Local energies for the Bose–Hubbard model on a star with four arms

The bonds ⟨ij⟩ are 1–2, 1–3, 1–4, 1–5. N bosons have H = −Σ t(bᵢ†bⱼ + bⱼ†bᵢ) + Σ U nᵢ(nᵢ − 1)/2. Enclose the lowest eigenvalue E₀ for
  (a) N = 3; t = 1; U = 1
  (b) N = 3; t = 2; U = 1 on site 1 and 3 elsewhere

Bounds are rounded outwards (lower ones down, upper ones up). Percentages come from the rounded numbers as printed.

(a) Use the symmetric wavefunction ψ of the N positions, labelled by the sites' occupations. A hop from a site with n bosons then carries a factor n. No off-diagonal element is positive, so by Perron–Frobenius some ground state is nonnegative and has every symmetry. Up to the site permutations (2 3 4 5) and (2 3), the amplitudes (with their weights) are ψ₁ on 30000 (1), ψ₂ on 21000 (12), ψ₃ on 12000 (12), ψ₄ on 11100 (36), ψ₅ on 03000 (4), ψ₆ on 02100 (36), ψ₇ on 01110 (24). The weight w counts the configurations that share an amplitude, times N!/Π nᵢ!. H is symmetric for the squared norm Σ wψ², and ⟨H⟩ = Σ wψ(Hψ)/Σ wψ². On the amplitudes, H acts as
  (Hψ)₁ = 3ψ₁ − 12ψ₂
  (Hψ)₂ = −ψ₁ + ψ₂ − 2ψ₃ − 6ψ₄
  (Hψ)₃ = −2ψ₂ + ψ₃ − ψ₅ − 3ψ₆
  (Hψ)₄ = −2ψ₂ − 2ψ₆ − 2ψ₇
  (Hψ)₅ = −3ψ₃ + 3ψ₅
  (Hψ)₆ = −ψ₃ − 2ψ₄ + ψ₆
  (Hψ)₇ = −3ψ₄
The row sums are −9, −8, −5, −6, 0, −2, −3, so E₀ ≥ −9 (Gershgorin).

For any positive ψ, the lowest level is a weighted average of the entry-by-entry ratios Hψ/ψ, as the overlap of ψ with that nonnegative ground state shows. So the least ratio is a lower bound (Barta), while ⟨H⟩ is an upper bound. ψ = (4, 3, 2, 2, 1, 1, 1) gives Hψ = (−24, −17, −8, −10, −3, −5, −6), with ratios of about −6, −5.67, −4, −5, −3, −5, −6. The least gives E₀ ≥ −6, and ⟨H⟩ = (−96 − 612 − 192 − 720 − 12 − 180 − 144)/(16 + 108 + 48 + 144 + 4 + 36 + 24) = −489/95 ≤ −5.1473.

ψ = (20, 14, 7, 9, 3, 4, 5) gives Hψ = (−108, −74, −36, −46, −12, −21, −27), with ratios of about −5.4, −5.29, −5.14, −5.11, −4, −5.25, −5.4. The least gives E₀ ≥ −27/5 = −5.4, and ⟨H⟩ = (−2160 − 12432 − 3024 − 14904 − 144 − 3024 − 3240)/(400 + 2352 + 588 + 2916 + 36 + 576 + 600) = −9732/1867 ≤ −5.2126.

ψ = (67, 46, 23, 29, 9, 13, 17) gives Hψ = (−351, −241, −117, −152, −42, −68, −87), with ratios of about −5.24, −5.24, −5.09, −5.24, −4.67, −5.23, −5.12. The least gives E₀ ≥ −152/29 ≥ −5.2414, and ⟨H⟩ = (−23517 − 133032 − 32292 − 158688 − 1512 − 31824 − 35496)/(4489 + 25392 + 6348 + 30276 + 324 + 6084 + 6936) ≤ −5.2143.

Hence −5.2414 ≤ E₀ ≤ −5.2143, a gap of 0.52% of the trial energy's depth below the best unsymmetrized configuration (at 0). Numerically (uncertified) E₀ ≈ −5.2150, so the lower bound has 97% of the slack.

(b) Now
  (Hψ)₁ = 3ψ₁ − 24ψ₂
  (Hψ)₂ = −2ψ₁ + ψ₂ − 4ψ₃ − 12ψ₄
  (Hψ)₃ = −4ψ₂ + 3ψ₃ − 2ψ₅ − 6ψ₆
  (Hψ)₄ = −4ψ₂ − 4ψ₆ − 4ψ₇
  (Hψ)₅ = −6ψ₃ + 9ψ₅
  (Hψ)₆ = −2ψ₃ − 4ψ₄ + 3ψ₆
  (Hψ)₇ = −6ψ₄
The row sums are −21, −17, −9, −12, 3, −3, −6, so E₀ ≥ −21.

ψ = (5, 3, 2, 2, 1, 1, 1) gives Hψ = (−57, −39, −14, −20, −3, −9, −12), with ratios −11.4, −13, −7, −10, −3, −9, −12. The least gives E₀ ≥ −13, and ⟨H⟩ = (−285 − 1404 − 336 − 1440 − 12 − 324 − 288)/(25 + 108 + 48 + 144 + 4 + 36 + 24) = −4089/389 ≤ −10.5115.

ψ = (16, 9, 4, 5, 2, 2, 3) gives Hψ = (−168, −99, −40, −56, −6, −22, −30), with ratios −10.5, −11, −10, −11.2, −3, −11, −10. The least gives E₀ ≥ −56/5 = −11.2, and ⟨H⟩ = (−2688 − 10692 − 1920 − 10080 − 48 − 1584 − 2160)/(256 + 972 + 192 + 900 + 16 + 144 + 216) = −7293/674 ≤ −10.8204.

ψ = (76, 44, 18, 25, 6, 10, 14) gives Hψ = (−828, −480, −194, −272, −54, −106, −150), with ratios of about −10.89, −10.91, −10.78, −10.88, −9, −10.6, −10.71. The least gives E₀ ≥ −120/11 ≥ −10.9091, and ⟨H⟩ = (−62928 − 253440 − 41904 − 244800 − 1296 − 38160 − 50400)/(5776 + 23232 + 3888 + 22500 + 144 + 3600 + 4704) ≤ −10.8534.

Hence −10.9091 ≤ E₀ ≤ −10.8534, a gap of 0.51% of the trial energy's depth below the best unsymmetrized configuration (at 0). Numerically E₀ ≈ −10.8545, so the lower bound has 98% of the slack.